A moment bootstrap for the spinless model with two repulsions on the square lattice at n = 1/5

Spinless fermions move on an infinite two-dimensional lattice. The bond vectors, in the lattice basis, are of two types:
  α: (1,0), (0,1), with t = 1, V = 1
  β (farther pairs): (1,1), (1,−1), with t = 0, V = 0.25
Each site has eight bonds.

  H = Σ_bonds [−t T_ij + V n_i n_j],

with T_ij = c†_i c_j + h.c. and n_i = c†_i c_i. There are n = 1/5 fermions per site, and e is the ground-state energy per site. Which families of operators raise the lower bound on e most?

Bounds on e are rounded outwards (lower ones down, upper ones up), and a tiny safety margin can shift even round values. Gaps and percentages come from the rounded bounds.

For any operators O_a, the matrix ⟨O_a† O_b⟩ is positive semidefinite. The expectation values (moments) of a ground state averaged over the symmetries of H obey this. So the least energy of all symmetric moments that do, and that have the given density, is a lower bound, which a sum of squares certifies. Sites are named by position, so 10 is the site at (1,0). The equation of motion
  [c(11), H] = −[c(01) + c(10) + c(12) + c(21)] + 0.25 [n(00) + n(02) + n(20) + n(22)] c(11) + [n(01) + n(10) + n(12) + n(21)] c(11)
suggests which O to try.

Positive density matrices on single bonds, kept throughout, give e ≥ −0.80001. At that optimum the amplitudes g = ⟨c†_i c_j⟩ around a site have Σg² = 4 × 0.200² + 4 × 0.000² ≈ 0.160, about at Pauli's limit ⟨n⟩(1 − ⟨n⟩) = 0.200 × 0.800 ≈ 0.160. Operators are taken from windows: those of radius 0 to 3, counted in bonds, around the sites 00 01 10 11 hold 4, 16, 36 and 64 sites. Taking as O every c_i and c†_i in the largest window gives −0.58496. With windows of radius 0, 1, 2 and 3 this bound is −0.80001, −0.61977, −0.59458 and −0.58496.

Upper bounds come from trial states. Uncorrelated sites, filled at random, have energy 0.1. A Hartree–Fock state with about equal densities on all sites gives e ≤ −0.51989. Separate strips holding 17/20 of the bonds, in matrix-product states of bond dimension 50, give e ≤ −0.48878. A gap is the distance from a lower bound to −0.51989, relative to the energy 0.1 + 0.51989 = 0.61989 gained over the uncorrelated sites.

Each round now tries every remaining family and keeps the best. One-site operators fill the window of radius 2, and the others that of radius 1, which has 42 bonds. Here a pair i, j is a bond; l is two bonds from i; ñ_i = n_i − ½. Adjoints are included. The 7-site ρ is the density matrix of the sites 01 02 10 11 12 20 21. A ground state also has ⟨[H, O]⟩ = 0, which is tried for number-conserving O of low degree whose equation needs no new moments. Each entry is the rise of the rounded lower bound, in percent of the distance 0.06507 from −0.58496 to the upper bound, and 0 stands for anything under 0.05.
family | new moments at first | round 1 | round 2 | round 3
{n_i, c†_i c_j} | 132 | 15.2 | 1.1 | 0
c_i c_j | 43 | 0 | 0 | 0
ñ_i c_j | 242 | 56.6 | kept | kept
ñ_i ñ_j | 41 | 0 | 0 | 0
ñ_i c_l | 415 | 0 | 8.4 | kept
7-site ρ | 464 | 22.9 | 3.8 | 0.2
⟨[H, O]⟩ = 0 | 0 | no equations | no equations | no equations
Once ñ_i c_j is in, the gain from ñ_i c_l grows from 0% to 8.4%. Most of what 7-site ρ offered in round 1 is also supplied by ñ_i c_j. Most of what {n_i, c†_i c_j} offered in round 1 is also supplied by ñ_i c_j.

In the ladder each row adds to those above it. The last columns are some uncertified means at one optimum. Sums and limits use their unrounded values.
added | moments | largest matrix | seconds for this solve alone | lower bound | gap | T_ij on α | n_i n_j on α | n_i n_j on β | Σg² | Pauli's limit
bonds only | 5 | 2 | <0.1 | −0.80001 | 45% | 0.400 | 0.000 | 0.000 | 0.160 | 0.160
c_i | 38 | 64 | 0.1 | −0.58496 | 10% | 0.292 | 0.000 | 0.000 | 0.127 | 0.160
ñ_i c_j | 280 | 148 | 1 | −0.54813 | 4.6% | 0.288 | 0.008 | 0.022 | 0.121 | 0.160
ñ_i c_l | 842 | 244 | 10 | −0.54267 | 3.7% | 0.289 | 0.011 | 0.026 | 0.123 | 0.160
7-site ρ | 1224 | 244 | 15 | −0.54251 | 3.6% | 0.289 | 0.011 | 0.026 | 0.123 | 0.160
all the others at once | 1401 | 244 | 18 | −0.54231 | 3.6% | 0.290 | 0.012 | 0.026 | 0.124 | 0.160

From the bound −0.54251 after round 3, leaving out c_i costs 0.03604; ñ_i c_j costs 0.01474; ñ_i c_l costs 0.00312; 7-site ρ costs 0.00016.

The gap 0.02242 of the best bound splits among the terms of H by the difference of their uncertified means:
term | coefficient per site | mean in the bound | in the best trial state | part of the gap
T_ij on α bonds | −2 | 0.2897 | 0.2870 | 0.005
n_i n_j on α bonds | 2 | 0.0119 | 0.0194 | 0.015
n_i n_j on β bonds | 0.5 | 0.0263 | 0.0305 | 0.002

Result: −0.54231 ≤ e ≤ −0.51989, a gap of 3.6%.